Order of two Bloch levels at Γ in a body-centred cubic lattice with space group Ia3̄

A particle in the infinite continuum has H = −∇² + V, with

V = 12 C₁
C₁ = sin 3x sin 2y cos z + cyclic

Lengths are in units of a/2π and energies of (2πħ/a)²/2m, for a cube of side a. Reciprocal vectors G = (h, j, l) have integer entries with h + j + l even, and |G|² = h² + j² + l².

At Bloch vector k = (0, 0, 0), sector A is odd under (x, y, z) → (−x, y, z + π) and (−z, −x, −y). Sector B is even under (x + π, −y, z) and (x, y + π, −z), and odd under (−x, y, z + π). Bound their lowest levels, E_A and E_B, and Δ = E_B − E_A. “+ cyclic” adds the two images, under x → y → z → x, of all the terms before it in its sum.

Bounds and percentage ranges are rounded outwards (lower limits down, upper ones up), and each term in a sum's upper bound is rounded up. Percentages, and bounds on Δ for this V, come from the printed numbers.

Term by term V ≥ −(12×3) = −36, and subdividing the cell proves V ≥ v = −14.9.

Sector A has symmetrized waves of kinetic energy 2, 6, 10, …, of which ten are needed.

function | kinetic energy t | mean square
f₁ = sin(x + y) + sin(x − y) + cyclic | 2 | 3
f₂ = cos 2x sin y cos z + cyclic | 6 | 3/8
f₃ = sin(3x + y) + sin(3x − y) + cyclic | 10 | 3
f₄ = sin 2x sin 2y sin 2z | 12 | 1/8
f₅ = sin 3x cos y cos 2z + cyclic | 14 | 3/8
f₆ = cos 4x sin y cos z + cyclic | 18 | 3/8
f₇ = sin(3x + 3y) + sin(3x − 3y) + cyclic | 18 | 3
f₈ = sin 3x cos 3y cos 2z + cyclic | 22 | 3/8
f₉ = sin 4x sin 2y sin 2z + cyclic | 24 | 3/8
f₁₀ = cos 4x sin 3y cos z + cyclic | 26 | 3/8

C₁f₁ = (1/2) f₂ + (1/4) f₃ + (3/2) f₄ + f₅ − (1/2) f₆ − (1/4) f₇ − (1/2) f₈ + (1/2) f₉ − (1/2) f₁₀
Vf₁ = 6 f₂ + 3 f₃ + 18 f₄ + 12 f₅ − 6 f₆ − 3 f₇ − 6 f₈ + 6 f₉ − 6 f₁₀

So f₁ has energy θ = 2, and squared couplings (after normalization) w₂ = 6²/8 = 4.5, w₃ = 3² = 9, w₄ = 18²/24 = 13.5, w₅ = 12²/8 = 18, w₆ = 6²/8 = 4.5, w₇ = 3² = 9, w₈ = 6²/8 = 4.5, w₉ = 6²/8 = 4.5 and w₁₀ = 6²/8 = 4.5. W = V − v is nonnegative with mean 14.9 in f₁, so Cauchy–Schwarz gives W ≥ |Wf₁⟩⟨Wf₁|/⟨f₁, Wf₁⟩ (Aronszajn). This rank-one term lifts the lowest level of −∇² + v from −12.9 to at least E, for any E between that and the next level, −8.9, at which Σ w/(t + v − E) ≤ 14.9²/(E + 12.9) − 14.9. At E = −9.04 the left side is 4.5/0.14 + 9/4.14 + 13.5/6.14 + 18/8.14 + 13.5/12.14 + 4.5/16.14 + 4.5/18.14 + 4.5/20.14 ≤ 32.143 + 2.174 + 2.199 + 2.212 + 1.113 + 0.279 + 0.249 + 0.224 = 40.593 and the right is at least 42.615, so E_A ≥ −9.04. V averages 0 in f₅, so f₁ + u f₅ has energy (2 + 3 u + 1.75 u²)/(1 + 0.125 u²), and u = −0.9 gives E_A ≤ 0.66.

Sector B starts at t = 2, 4, 6, …, of which eleven are needed.

function | t | mean square
g₁ = cos y sin z | 2 | 1/4
g₂ = cos x sin 2y cos z | 6 | 1/8
g₃ = sin 2x cos 2z | 8 | 1/4
g₄ = sin 2x cos 2y cos 2z | 12 | 1/8
g₅ = sin 3x sin y sin 2z | 14 | 1/8
g₆ = cos x sin 2y cos 3z | 14 | 1/8
g₇ = cos x sin 4y cos z | 18 | 1/8
g₈ = sin 2x cos 4z | 20 | 1/4
g₉ = sin 3x sin 3y sin 2z | 22 | 1/8
g₁₀ = sin 2x cos 2y cos 4z | 24 | 1/8
g₁₁ = cos x sin 4y cos 3z | 26 | 1/8

C₁g₁ = (1/4) g₂ + (1/4) g₃ + (1/4) g₄ + (1/4) g₅ − (1/4) g₆ + (1/4) g₇ − (1/4) g₈ + (1/4) g₉ − (1/4) g₁₀ − (1/4) g₁₁
Vg₁ = 3 g₂ + 3 g₃ + 3 g₄ + 3 g₅ − 3 g₆ + 3 g₇ − 3 g₈ + 3 g₉ − 3 g₁₀ − 3 g₁₁

Here θ = 2, and w₂ = 3²/2 = 4.5, w₃ = 3² = 9, w₄ = 3²/2 = 4.5, w₅ = 3²/2 = 4.5, w₆ = 3²/2 = 4.5, w₇ = 3²/2 = 4.5, w₈ = 3² = 9, w₉ = 3²/2 = 4.5, w₁₀ = 3²/2 = 4.5 and w₁₁ = 3²/2 = 4.5. Now W has mean 14.9, and E = −10.91 lies between −12.9 and −10.9. The sum is 4.5/2.01 + 9/4.01 + 4.5/8.01 + 9/10.01 + 4.5/14.01 + 9/16.01 + 4.5/18.01 + 4.5/20.01 + 4.5/22.01 ≤ 2.239 + 2.245 + 0.562 + 0.900 + 0.322 + 0.563 + 0.250 + 0.225 + 0.205 = 7.511, against 14.9²/1.99 − 14.9 ≥ 96.662, so E_B ≥ −10.91. V averages 0 in g₃, so g₁ + u g₃ has energy (2 + 6 u + 8 u²)/(1 + u²), and u = −0.41 gives E_B ≤ 0.76.

So far −11.57 ≤ Δ ≤ 9.8, which leaves the order open. Now let P project on a sector's n functions of least kinetic energy, listed above or not. Ritz's upper bound ignores the rest. Schur's lower bound keeps the couplings to them, but lowers V to −14.9 among them. Aronszajn's lowers W = V + 14.9 ≥ 0 to WP(PWP)⁻¹PW, and also bounds the second level, which Temple's inequality needs.

sector | n | Ritz (upper) | Schur | Aronszajn | Temple | (upper − best lower)/splitting | time
A | 1 | 2.00 | −9.92 | −9.04 | no bound | 9585% | 3 ms
A | 4 | 0.83 | −6.95 | −4.89 | no bound | 4966% | 4 ms
A | 9 | −1.33 | −2.38 | −2.23 | −3.92 | 781% | 5 ms
A | 20 | −1.71 | −1.94 | −1.92 | −2.62 | 182% | 6 ms
A | 47 | −1.8510 | −1.8572 | −1.8568 | −1.9015 | 5.0% | 10 ms
A | 107 | −1.855785 | −1.855864 | −1.855861 | −1.856939 | 0.066% | 23 ms
A | 244 | −1.85585333 | −1.85585341 | −1.85585346 | −1.85585531 | 6.9×10⁻⁵% | 0.1 s
B | 1 | 2.00 | −10.91 | −10.91 | no bound | 1.1×10⁴% | 3 ms
B | 5 | 0.30 | −8.50 | −7.30 | no bound | 6599% | 4 ms
B | 16 | −0.67 | −3.69 | −3.00 | no bound | 2023% | 6 ms
B | 39 | −1.77 | −2.11 | −2.07 | −10.92 | 260% | 13 ms
B | 94 | −1.940 | −1.982 | −1.979 | −3.424 | 34% | 35 ms
B | 214 | −1.97070 | −1.97138 | −1.97136 | −2.01551 | 0.57% | 0.1 s

Hence −0.11550667 ≤ Δ ≤ −0.11484659, and B is lower. The table's percentages take the splitting as 0.11517663.

First-order perturbation theory gives Δ = 0, missing the splitting. Second order gives 2 − 4.5/4 − 9/8 − 13.5/10 − 18/12 − 13.5/16 − 4.5/20 − 4.5/22 − 4.5/24 ≈ −4.561 for A, which is provably too low, by 2341% to 2356% of |Δ|. For B it gives 2 − 4.5/4 − 9/6 − 4.5/10 − 9/12 − 4.5/16 − 9/18 − 4.5/20 − 4.5/22 − 4.5/24 ≈ −3.223, which is provably too low, by 1083% to 1091% of |Δ|.

With λV in place of V, the two unrounded second-order sums predict Δ ≈ 1.3375 λ².

λ | predicted | certified Δ
−1 | 1.34 | [0.0703, 0.0717]
0.25 | 0.0836 | [0.0369, 0.0370]
0.5 | 0.334 | [0.0382, 0.0383]
1 | 1.34 | [−0.116, −0.114]
2 | 5.35 | [−0.346, −0.338]
4 | 21.4 | [−0.36, −0.21]

By continuity the two levels cross between λ = 0.5 and 1.